The transverse-field Ising model on a sawtooth chain of 3 triangles, at Γ = 1

With Pauli matrices on 7 sites, H = C − Γ Σ Xᵢ and C = Σ J ZᵢZⱼ over 9 bonds:
J = 2 on 1–2, 2–3, 5–6, 6–7
J = 1 on 3–5
J = −1 on 1–3, 3–4, 4–5, 5–7
Bound the lowest energy E₀.

Bounds are rounded outwards (lower ones down, upper ones up), and the values g(b) are rounded down before they are summed. Errors come from the printed bounds.

C is least, −11, in 6 configurations, such as {1,3,6} down, which frustrates 3–4. So −11 − 7×1 = −18 ≤ E₀ ≤ −11. Give each site half of its bonds' energy, of size at most ½Σ|J|. Xᵢ anticommutes with that, so E₀ ≥ −√(1² + 1²) − 2×√(1² + 1.5²) − 2×√(1² + 2²) − 2×√(1² + 2.5²) ≥ −14.878. That ignores frustration. Sharing out only 0.85C, and bounding the rest by C's minimum, E₀ ≥ −0.15×11 − √(1² + 0.85²) − 2×√(1² + 1.275²) − 2×√(1² + 1.7²) − 2×√(1² + 2.125²) ≥ −14.845.

No off-diagonal element is positive, so E₀ ≥ min Hψ/ψ over configurations, for any ψ > 0 (Barta). Take ψ = r^(C/2) with r = 0.69. If flipping site i raises C by 2bᵢ, then Hψ/ψ = Σ g(bᵢ) with g(b) = −b/2 − 0.69ᵇ, which is at least −2.657 at b = 5, −2.227 at 4, −1.829 at 3, −1.477 at 2, −1.19 at 1, −1 at 0, −0.95 at −1, −1.101 at −2, −1.545 at −3, −2.412 at −4, −3.894 at −5. The worst configuration at each value of C:
C | configurations | down spins of the worst | Hψ/ψ
−11 | 6 | {1,3,6} | g(5) + 2g(4) + 3g(3) + g(0) ≥ −13.598
−7 | 2 | {2,4,6} | 2g(4) + 2g(3) + 2g(1) + g(−2) ≥ −11.593
−5 | 24 | {2,5} | g(5) + g(4) + g(3) + g(1) + 2g(0) + g(−3) ≥ −11.448
−3 | 12 | {1,3,4} | g(5) + g(4) + g(3) + g(0) + 2g(−1) + g(−4) ≥ −12.025
−1 | 8 | {1,4,6} | g(4) + g(3) + 2g(1) + g(0) + g(−2) + g(−5) ≥ −12.431
1 | 28 | {2,4} | g(4) + g(3) + g(1) + g(−1) + g(−2) + g(−3) + g(−4) ≥ −11.254
3 | 24 | {3,4} | g(3) + 2g(0) + 2g(−1) + g(−3) + g(−4) ≥ −9.686
5 | 14 | {2,3,5,6} | 2g(1) + 2g(0) + g(−2) + 2g(−5) ≥ −13.269
7 | 8 | {1,4} | g(1) + g(0) + g(−1) + g(−2) + g(−3) + g(−4) + g(−5) ≥ −12.092
9 | 2 | {4} | 2g(−1) + g(−2) + 2g(−3) + 2g(−4) ≥ −10.915
So Barta's bound is E₀ ≥ −13.598.

The eigenvector certifies −12.91343 ≤ E₀ ≤ −12.91342. It has mean X ≈ 0.43, and weight ≈ 0.85 on the 6 minima of C. Optimized Barta and Rayleigh bounds, with sizes counted after symmetry, and errors from that upper end relative to the 1.91342 that it gains below −11:
  log ψ ∝ C (1 parameter): −13.571 (34%) and −12.731 (9.5%)
  a weight per bond (5 parameters): −13.101 (9.8%) and −12.783 (6.8%)
  + ZᵢZⱼ at distance 2 (9 parameters): −13.038 (6.5%) and −12.870 (2.3%)
  + all ZᵢZⱼ (12 parameters): −13.017 (5.4%) and −12.888 (1.3%)
  + any function of each bᵢ (15 parameters): −12.974 (3.2%) and −12.899 (0.75%)
Minimizing ⟨H⟩ subject only to ⟨O†O⟩ ≥ 0 needs no enumeration. It gives −13.226 (16%; 40 moments) with O spanned by 1 and single Paulis, −13.209 (15%; 74 moments) with bond ZZ too and −12.9216 (0.43%; 363 moments, 0.1 s) with all bond strings.

The two simple lower bounds at other fields, each retuned, with wC shared out among the sites and the rest bounded by C's minimum:
Γ | w | anticommutation ≥ | r | Barta ≥ | E₀ ≤
0.25 | 0.2 | −11.97 | 0.51 | −11.40 | −11.30
3 | 1 | −24.90 | 0.8483 | −23.92 | −23.03
10 | 1 | −71.29 | 0.9506 | −70.89 | −70.55